Laser alignment of 4-fluorotoluene at 30 GW/cm²

Treat 4-fluorotoluene (SMILES Cc1ccc(F)cc1) as a rigid rotor with polarizabilities 15.59, 13.21 and 7.65 Å³ along its principal axes of inertia a, b and c (B3LYP/def2-SVPD), in a linearly polarized, nonresonant laser. With no angular momentum about the polarization, a state is a function of the polarization's direction n = (x, y, z) in that frame. In GHz, with L = −i n×∇ on the unit sphere, rounded rotational constants, a coupling of 0.3163 per Å³·GW/cm² and an isotropic shift dropped,

H = 5.5 L_x² + 1.42 L_y² + 1.14 L_z² − 75.3x² − 52.8y².

Ignoring nuclear spin, bound the ground level E, the distance δ to the lowest level that is odd under n → −n, and the alignment ⟨x²⟩. All claims are about this model, not about experiment.

Bounds, including derived ones, are rounded outwards (lower ones down, upper ones up). Percentages come from the printed numbers.

Write X = x², Y = y² and Z = z², so that X + Y + Z = 1. Since ‖(iL_x − w·yz)ψ‖² ≥ 0, L_x² ≥ w(Z − Y) − w²YZ for any real w, and cyclically for the other axes. The choices w = (−1.86, 6.3, −4.45) give

5.5 L_x² ≥ −10.23(Z − Y) − 19.0278YZ,
1.42 L_y² ≥ 8.946(X − Z) − 56.3598ZX,
1.14 L_z² ≥ −5.073(Y − X) − 22.57485XY,

so H ≥ U ≈ −61.281X − 47.643Y − 19.176Z − 19.028YZ − 56.36ZX − 22.575XY. A quadratic on a triangle is lowest at a corner, or at a stationary point of an edge or of the inside. The corners give −61.281, −47.643 and −19.176, and the stationary points −62.182 at (0.874, 0, 0.126), −62.165 at (0.802, 0.198, 0) and −62.252 at (0.826, 0.102, 0.072). Hence E ≥ −62.26, where the potential alone gives −75.3.

The table shows what each square is worth, with the other w's optimized again. If the w's add to zero, U is the local energy of the exponential of a quadratic form, as in Barta's method. Slack is the distance to the best upper bound below, −61.101785134, relative to the zero-point energy 14.2.

choice | bound | slack
all three free | −62.26 | 8.2%
sum zero: (−1.86, 6.3, −4.44) | −62.26 | 8.2%
without 5.5 L_x² | −62.73 | 11%
without 1.42 L_y² | −68.47 | 52%
without 1.14 L_z² | −65.21 | 29%

Here the third free parameter gains almost nothing over Barta's form.

From above, |x|⁵ has ⟨x²⟩ = 11/13 and energy 2.56·25/9 − 75.3·11/13 − 52.8/13, so E ≤ −60.66, too high by 3.1% of the zero-point energy. To converge, keep the spherical harmonics of one parity up to degree J (Ritz's upper bound), and among the rest replace the potential by −75.3. That lowers H and leaves only degree J + 2 coupled, while higher degrees lie above 1.14(J + 4)(J + 5) − 75.3.

J (even, odd) | E | odd level | δ | time
0, 1 | [−76, −42] | [−71, −53] | [−29, 23] | 9 ms
2, 3 | [−65.2, −58.2] | [−62.1, −60.2] | [−3.9, 5.0] | 10 ms
4, 5 | [−61.26, −60.89] | [−61.109, −61.048] | [−0.22, 0.22] | 20 ms
6, 7 | [−61.1041, −61.0955] | [−61.0889, −61.0878] | [0.0066, 0.0163] | 20 ms
8, 9 | [−61.10181, −61.10170] | [−61.0886440, −61.0886350] | [0.01305, 0.01318] | 40 ms
10, 11 | [−61.10178524, −61.10178456] | [−61.088642561, −61.088642515] | [0.0131419, 0.0131428] | 60 ms
12, 13 | [−61.101785139, −61.101785134] | [−61.088642556, −61.088642553] | [0.0131425, 0.0131426] | 80 ms

This passes the three squares at J = 4. Without the laser δ would be 2.56, so it is now 0.0051 of that. E is concave in the coefficient 75.3 of −x², with slope −⟨x²⟩. It is at least −60.4418 at 74.5 and −61.7634 at 76.1, and at most −61.1017 midway. So (−60.4418 + 61.1017)/0.8 ≤ ⟨x²⟩ ≤ (−61.1017 + 61.7634)/0.8, and the a axis of 4-fluorotoluene has 0.8248 ≤ ⟨x²⟩ ≤ 0.8272. The last Ritz state has means (0.826, 0.1, 0.074) for (X, Y, Z), uncertified.

Gaps and ratios use the printed bounds unless stated. Intermediate decimals and uncertified values are each rounded from full precision.